Anticommutation bounds for Ising bonds with mixed axes on a 10-site fragment of the triangular lattice

With Pauli matrices X, Y, Z on 10 sites, H is the sum of
XᵢXⱼ on i–j = 3–4, 4–5, 4–6, 5–9, 6–9, 8–9
2ZᵢZⱼ on i–j = 1–2, 3–5, 5–6, 5–8, 7–10
YᵢYⱼ on i–j = 1–3, 2–3, 7–8, 8–10
Bound its lowest eigenvalue E₀.

Bounds, including those on the stars' eigenvalues, are rounded outwards (lower ones down, upper ones up). Percentages come from the printed bounds.

The 15 terms alone give E₀ ≥ −10×1 − 5×2 = −20. If strings P anticommute in pairs, (Σ cP)² = Σ c². Split H into such groups, and add up their minima:
  X₃X₄ + 2Z₃Z₅ + Y₂Y₃ ≥ −√6
  X₄X₅ ≥ −1
  X₄X₆ + 2Z₅Z₆ ≥ −√5
  X₅X₉ ≥ −1
  X₆X₉ ≥ −1
  X₈X₉ + 2Z₅Z₈ + Y₈Y₁₀ ≥ −√6
  2Z₁Z₂ + Y₁Y₃ ≥ −√5
  2Z₇Z₁₀ + Y₇Y₈ ≥ −√5
So E₀ ≥ −2×√6 − 3×1 − 3×√5 ≥ −14.608.

Halving some terms between two groups does better:
  X₃X₄ + Z₃Z₅ + Y₂Y₃ ≥ −√3
  X₄X₅ + Z₃Z₅ ≥ −√2
  X₄X₆ + Z₅Z₆ ≥ −√2
  X₅X₉ + Z₅Z₈ ≥ −√2
  X₆X₉ + Z₅Z₆ ≥ −√2
  X₈X₉ + Z₅Z₈ + Y₇Y₈ ≥ −√3
  2Z₁Z₂ + Y₁Y₃ ≥ −√5
  2Z₇Z₁₀ + Y₈Y₁₀ ≥ −√5
So E₀ ≥ −2×√3 − 4×√2 − 2×√5 ≥ −13.594.

Or split H into stars, each with half of each of one site's bonds. Their lowest eigenvalues are at least −1.119 for {1,2,7,10}, −1.501 for {3,8}, −1.5 for {4,9}, −3.163 for {5} and −1.415 for {6}, so E₀ ≥ −15.056.

From above, take a stabilizer state with X₃X₄ = X₄X₅ = X₄X₆ = X₅X₉ = X₈X₉ = Z₁Z₂ = Z₇Z₁₀ = −1. Then X₆X₉ = X₄X₅·X₄X₆·X₅X₉ = −1. The other 7 terms average 0, as each anticommutes with one of these (Z₃Z₅ with X₃X₄, Z₅Z₆ with X₄X₅, Z₅Z₈ with X₄X₅, Y₁Y₃ with X₃X₄, Y₂Y₃ with X₃X₄, Y₇Y₈ with X₈X₉, Y₈Y₁₀ with X₈X₉). So E₀ ≤ −2×2 − 6×1 = −10.

Diagonalization certifies −12.96338 ≤ E₀ ≤ −12.96337. Relative to that upper bound, the groups are 4.9% off, the stars 16% and the stabilizer state 23%. A moment bound minimizes ⟨H⟩ requiring only ⟨O†O⟩ ≥ 0, for O in the span of 1 and:
  the 30 single Paulis (25 moments after symmetry): no gain over −20
  the 15 terms, knowing only which anticommute (Lovász): E₀ ≥ −13.552, 4.5% off
  the terms, with their true products (41 moments): E₀ ≥ −13.552, 4.5% off
  + all strings on a site or bond (152 moments): E₀ ≥ −13.086, 0.95% off
  + products of touching terms (204 moments, 0.1 s): E₀ ≥ −12.981, 0.14% off
  + products of any two terms (414 moments, 0.8 s): E₀ ≥ −12.96338, <0.001% off

Uncertified means of each type of term:
term | Lovász | last relaxation | a ground state
XX | −0.682 | −0.669 | −0.669
ZZ | −0.750 | −0.712 | −0.712
YY | −0.490 | −0.457 | −0.457